A particle in an octomino

· · A · ·
· · B · ·
· · C D E
F G H · ·

A to H are unit squares. Bound the lowest eigenvalue λ of the continuum −∇² in the lettered region, with ψ = 0 on its walls. Then bound the probabilities of some well-occupied squares.

Bounds, including those on probabilities, are rounded outwards (lower ones down, upper ones up). Gaps and the probabilities' ranges come from the printed bounds.

Enlarging the region lowers λ, so the enclosing 5×4 box gives λ ≥ π²(1/25 + 1/16) ≥ 1.011. Rounding it into a disc of the same area 8 also lowers it (Faber–Krahn), so λ ≥ 2.4048²π/8 ≥ 2.271. Along a wall-to-wall chord of length ℓ, the kinetic energy is at least π²/ℓ² per unit probability. Summed over the axis-parallel chords through a point, 1/ℓ² is 1/16 + 1/9 = 25/144 in C and H; 1/16 + 1 = 17/16 in A and B; 1/9 + 1 = 10/9 in D, E, F and G. So λ ≥ 25π²/144 ≥ 1.713.

The inscribed 1×4 rectangle ABCH gives λ ≤ 17π²/16 ≤ 10.49. A better trial state mixes the normalized ground states of three rectangles, each extended by zero: u₁ on ABCH (1×4, level 10.49), u₂ on CDE (3×1, level 10.97) and u₃ on FGH (3×1, level 10.97). Where they overlap, (∫uᵢuⱼ, ∫∇uᵢ·∇uⱼ) is (0.207, 0.356) for u₁u₂; (0.0859, 0.148) for u₁u₃. These are rounded to the safe side, and ψ = 10u₁ + 8u₂ + 3u₃ has ∫ψ² ≥ 211.274 and ∫|∇ψ|² ≤ 1915.65, so λ ≤ 9.068.

Hersch's method gives each shared edge its own number p, and adds p∫ψ² over that edge to the energy on one side and −p∫ψ² on the other, which changes nothing in total. Each square then separates into intervals with these Robin coefficients at their ends (∞ at walls), and λ is at least the lowest square's level. The table gives each interval's two coefficients and its ground state, with rounded constants and coordinates measured within the square, and adds up the exact levels, each rounded down.

square | x ends: ground state | y ends: ground state | level ≥
A | (∞, ∞): sin(πx) | (−1.9, ∞): sinh(1.80(1−y)) | 9.86 − 3.24 = 6.62
B | (∞, ∞): sin(πx) | (−1.8, 1.9): sinh(1.80(1−y) + 1.8) | 9.86 − 3.24 = 6.62
C | (∞, 1.8): sin(2.25x) | (0.4, 1.8): cos(1.26y − 0.31) | 5.04 + 1.59 = 6.63
D | (−1.8, 1.9): sinh(1.80(1−x) + 1.8) | (∞, ∞): sin(πy) | −3.24 + 9.86 = 6.62
E | (−1.9, ∞): sinh(1.80(1−x)) | (∞, ∞): sin(πy) | −3.24 + 9.86 = 6.62
F | (∞, −1.9): sinh(1.80x) | (∞, ∞): sin(πy) | −3.24 + 9.86 = 6.62
G | (1.9, −1.8): sinh(1.80x + 1.8) | (∞, ∞): sin(πy) | −3.24 + 9.86 = 6.62
H | (1.8, ∞): sin(2.25(1−x)) | (∞, −0.4): sin(1.26y) | 5.04 + 1.59 = 6.63

Hence λ ≥ 6.62, set by A, B, D, E, F and G. Subdividing tightens this. Each row below uses the optimal p on its grid for the lower bound, and Rayleigh–Ritz with piecewise biquadratic functions for the upper one. Graded parts grow as 1:3:5:… from both ends.

parts per side | numbers p | functions | lower | upper | gap/upper | time
1 | 7 | 15 | 6.64 | 7.90 | 16% | 7 ms
2 equal | 46 | 93 | 6.98 | 7.78 | 10% | 10 ms
4 equal | 220 | 441 | 7.31 | 7.70 | 5.1% | 30 ms
8 equal | 952 | 1905 | 7.49 | 7.67 | 2.3% | 0.1 s
8 graded | 952 | 1905 | 7.570 | 7.652 | 1.1% | 0.1 s
16 graded | 3952 | 7905 | 7.624 | 7.649 | 0.33% | 0.5 s

The certificate's 6.62 closes 81% of the gap between Faber–Krahn's 2.271 and the upper bound 7.649.

Add a potential ±v where the ground state has probability P. As a trial state it gives λ(±v) ≤ λ ± vP, so with λ ≤ 7.649, Hersch's lower bounds on λ(+v) and λ(−v) confine P.

place | v | λ(+v) ≥ | λ(−v) ≥ | proved range of P | best trial state
C | 1 | 8.124 | 7.036 | 47.5% to 61.3% | 54.7%
H | 1 | 7.782 | 7.376 | 13.3% to 27.3% | 19.9%
D | 2 | 7.822 | 7.267 | 8.6% to 19.1% | 13.1%
B | 2 | 7.728 | 7.396 | 3.9% to 12.7% | 7.7%